Is there a gap in a chain of 3 species with biased exchange?

Each site of an infinite chain has the states |0⟩, |1⟩, |2⟩, and H = Σhᵢ, where hᵢ acts on 2 consecutive sites as 2P₁ + P₂ + P₃ + P₄, with orthogonal projectors on
P₁: 2|01⟩ − 3|10⟩
P₂: 2|02⟩ − 3|20⟩
P₃: |12⟩ − 2|21⟩
P₄: |22⟩
Bound Δ, the infimum of the positive spectrum over all finite defects and domain walls between zero-energy states.

All bounds are rounded outwards (lower ones down, upper ones up). The factor after “at least” comes from the printed bounds, and is rounded down.

The moves conserve the counts N(1) and N(2). Up to period 3, the repeating patterns on which no term acts are 0 and 1.

Upper bounds. H maps a finite defect in such patterns only to other shapes and positions of it, and any positive level among these is at least Δ (z is the Bloch phase per step, tried at ±1). A search of hundreds of defects for low levels gave these examples:
- …111 2 111… only hops, in steps of 1. On it 5H = 5 − 2z − 2z⁻¹. At z = 1 this is 1/5.
- …000 1 000… only hops, in steps of 1. On it 13H = 26 − 12z − 12z⁻¹. At z = 1 this is 2/13.
- …000 2 000… only hops, in steps of 1. On it 13H = 13 − 6z − 6z⁻¹. At z = 1 this is 1/13.

On 3 sites, h₁+h₂ splits the strings on which it acts into connected classes:
001 010 100 (and 1 more with this spectrum): [[8,−12,0], [−12,26,−12], [0,−12,18]]/13, eigenvalues 0, 14/13, 38/13
002 020 200: [[4,−6,0], [−6,13,−6], [0,−6,9]]/13, eigenvalues 0, 7/13, 19/13
012 021 102 120 201 210: [[53,−26,−60,0,0,0], [−26,72,0,0,−30,0], [−60,0,110,−30,0,0], [0,0,−30,58,0,−26], [0,−30,0,0,85,−60], [0,0,0,−26,−60,142]]/65, eigenvalues 0, 0.540, 0.735, 1.47, 2.38, …
022 202 220: [[17,−6,0], [−6,13,−6], [0,−6,22]]/13, eigenvalues 7/13, 19/13, 2
112 121 211: [[1,−2,0], [−2,5,−2], [0,−2,4]]/5, eigenvalues 0, 3/5, 7/5
122 212 221: [[6,−2,0], [−2,5,−2], [0,−2,9]]/5, eigenvalues 3/5, 7/5, 2
222: 2

Lower bounds. Let εₘ be the least nonzero level of m consecutive terms with open ends. Terms more than 1 apart commute, so their products are ≥ 0, and ‖h‖ ≤ 2. Squaring the block and adding its translates, as Knabe did, then gives Δ ≥ (mεₘ − 2)/(m − 1), which no length below makes positive. A semidefinite program also finds a γ for which H² − γH splits into positive m-term pieces and positive distant products, so Δ ≥ γ.
m | largest matrix | εₘ ≥ | in the class of | unknowns in the program | γ | seconds
2 | 6 | 7/13 | 002 | 4 | 0.0769230 | 0.04
3 | 12 | 0.3472 | 0002 | – | not run | 0.01
4 | 30 | 0.2532 | 00002 | – | not run | 0.03
5 | 90 | 0.2005 | 000002 | – | not run | 0.05
6 | 210 | 0.1683 | 0000002 | – | not run | 0.2

A short certificate, checked exactly, is M = {h₁,h₂} + ΣᵢΣ_P aᵢ(P) g(P) Pᵢ ≥ 0, where h = Σg(P) P:
projector | g | a₁, a₂ | g − Σa
P₁ | 2 | 1, 12/13 | 1/13
P₂ | 1 | 6/13, 6/13 | 1/13
P₃, P₄ | 1 | 1/3, 23/39 | 1/13
The anticommutators have total weight 1 at distance 1, as in H², and farther terms commute and have products ≥ 0. So the translates of M add up to at most H² − (1/13)H, and Δ ≥ 1/13. On each class of connected states on which a term acts, M is
001 010 100 (and 1 more with this spectrum): [[96,−240,144], [−240,608,−372], [144,−372,234]]/169, eigenvalues 0, 0.0406, 5.51
002 020 200: [[24,−60,36], [−60,150,−90], [36,−90,54]]/169, eigenvalues 0 (×2), 228/169
012 021 102 120 201 210: [[2483,−1534,−3528,1080,468,0], [−1534,2804,936,0,−2196,1080], [−3528,936,6030,−2394,0,468], [1080,0,−2394,1681,936,−2444], [468,−2196,0,936,4410,−5652], [0,1080,468,−2444,−5652,9532]]/2535, eigenvalues 0, 0.00830, 0.0191, 1.41, 3.52, …
022 202 220: [[683,−414,108], [−414,450,−504], [108,−504,1033]]/507, eigenvalues 0.0130, 1.39, 2.87
112 121 211: [[115,−308,156], [−308,837,−442], [156,−442,260]]/975, characteristic polynomial x(24375x² − 30300x + 749), eigenvalues 0, 0.0252, 1.22
122 212 221: [[1030,−598,156], [−598,687,−932], [156,−932,2345]]/975, characteristic polynomial (13x − 38)(24375x² − 30300x + 749), eigenvalues 0.0252, 1.22, 38/13
222: 38/13

The certificate meets the last defect's level, so Δ = 1/13 exactly. The level ε₆ exceeds Δ by a factor of at least 2.1.